Entropy of a five-state model with exclusions on the square lattice

Each site of the infinite square lattice is in one of the states a, b, c, d, e. Nearest neighbours must form one of the pairs ab, ac, ad, bc, bd, ce, de, in either order. All allowed configurations have weight 1. Bound κ = lim Z^(1/N), where Z sums these weights on a rectangle of N sites with free boundaries. The entropy per site is ln κ.

Bounds are rounded outwards (lower ones down, upper ones up), and the gaps between them come from the printed numbers.

Let λₙ and μₙ be the growth factors of Z per row on an open strip and on a cylinder, with rows of n sites. Building Z column by column instead uses a matrix S that is symmetric, because the weights are mirror symmetric. Rayleigh's principle for S, with half of a strip as trial vector, gives κ^(n−m) ≥ λₙ/λₘ for odd m < n, and tr Sⁿ gives κⁿ ≤ μₙ for even n (Calkin–Wilf).

Each growth factor is the top eigenvalue of a transfer matrix T. Rows equivalent under spatial symmetry, exchanging c with d or exchanging a with b form one class, as do those joined by a slash, which continue alike. Entry (i, j) sums the weights of all rows of class j that can follow one of class i. Rows that are forbidden, or that nothing can follow, are left out.

Strip of 1, on a, c, e: T = [1 2 0; 2 0 1; 0 2 0] has the characteristic factor x³ − x² − 6x + 2, so λ₁ ≈ 2.8558.
Strip of 2, on ab, ac, ce: T = [1 4 0; 1 4 2; 0 4 2] has the characteristic factor x³ − 7x² + 2x + 8, so λ₂ ≈ 6.5033. Closing it changes nothing, so μ₂ = λ₂.
Strip of 3, on aba, abc, aca, acb, ace, cac/cad, cec/ced, ece: T = [1 4 2 0 0 4 0 0; 1 2 2 2 2 0 0 0; 1 4 0 0 0 8 4 0; 0 4 0 0 0 8 4 0; 0 2 0 0 0 8 4 0; 1 0 4 4 8 0 0 2; 0 0 4 4 8 0 0 2; 0 0 0 0 0 8 4 0] maps (17, 14, 30, 29, 27, 33, 32, 25) to (265, 217, 465, 448, 420, 519, 502, 392), so 448/29 ≤ λ₃ ≤ 519/33. Numerically, λ₃ ≈ 15.610.
Cylinder of 3, on abc alone: μ₃ = 4.
Strip of 4, on abab, abac, abca, abcb, abce, acac/acad, acbc/acbd, acec/aced, cabc/cabd, cace/cade, cece/cede: T = [1 4 0 4 0 8 0 0 4 0 0; 1 2 2 4 2 4 4 0 0 4 0; 0 2 2 0 0 4 4 4 4 0 0; 1 4 0 2 0 4 4 4 4 0 0; 0 2 0 0 0 4 4 4 4 0 0; 1 2 2 2 2 8 8 8 0 8 4; 0 2 2 2 2 8 8 8 0 8 4; 0 0 2 2 2 8 8 8 0 8 4; 1 0 4 4 4 0 0 0 0 0 0; 0 2 0 0 0 8 8 8 0 8 4; 0 0 0 0 0 8 8 8 0 8 4] maps (13, 17, 15, 16, 14, 41, 41, 40, 5, 38, 37) to (493, 649, 572, 621, 542, 1565, 1552, 1518, 193, 1462, 1428), so 1552/41 ≤ λ₄ ≤ 621/16. Numerically, λ₄ ≈ 38.169.
Cylinder of 4, on abab, abac, acac/acad, acbc/acbd, acec/aced, cece/cede: T = [1 8 8 0 0 0; 1 6 4 4 4 0; 1 4 8 8 16 4; 0 4 8 8 16 4; 0 2 8 8 16 4; 0 0 8 8 16 4] maps (11, 14, 36, 36, 35, 34) to (411, 523, 1339, 1328, 1300, 1272), so 1328/36 ≤ μ₄ ≤ 1272/34. Numerically, μ₄ ≈ 37.133.

Each eigenvalue lies between a Rayleigh quotient and the largest ratio (Tv)ᵢ/vᵢ of a positive vector (Collatz–Wielandt), and what follows uses those enclosures unrounded, or the exact values. The table takes the best m, and gives the least gap so far in ln κ over the entropy, Δ ≈ 0.903 per site. The time at n = 5 includes finding μ₅.
n | m | κ ≥ | κ ≤ | gap/Δ | time
2 | 1 | 2.2772 | 2.5502 | 13% | <0.01 s
3 | 1 | 2.3379 | – | 9.6% | <0.01 s
4 | 3 | 2.4451 | 2.4686 | 1.1% | 0.01 s
5 | 3 | 2.4525 | – | 0.72% | 0.04 s
6 | 5 | 2.4643 | 2.4664 | 0.094% | 0.4 s
7 | 5 | 2.4650 | – | 0.063% | 0.4 s
8 | 7 | 2.46611 | 2.46629 | 0.0081% | 18 s

Parity matters here: μ₃^(1/3) = 1.587 is below κ. The trial vector may also weight the states a, b, c, d, e along each side of the strip: (1, 1, 30, 30, 1) lifts √(λ₃/λ₁) from 2.3379 to 2.4535, and (1, 1, 50, 50, 1) lifts √(λ₅/λ₃) from 2.45253 to 2.46589.

Altogether 0.902642 ≤ ln κ ≤ 0.902715. With activities exp(∓0.02) for state e, μ₈ gives κ ≤ 2.45861 and κ ≤ 2.47412. By convexity, with κ ≥ 2.46611, its share ρ of the sites obeys 0.1522 ≤ ρ ≤ 0.1622.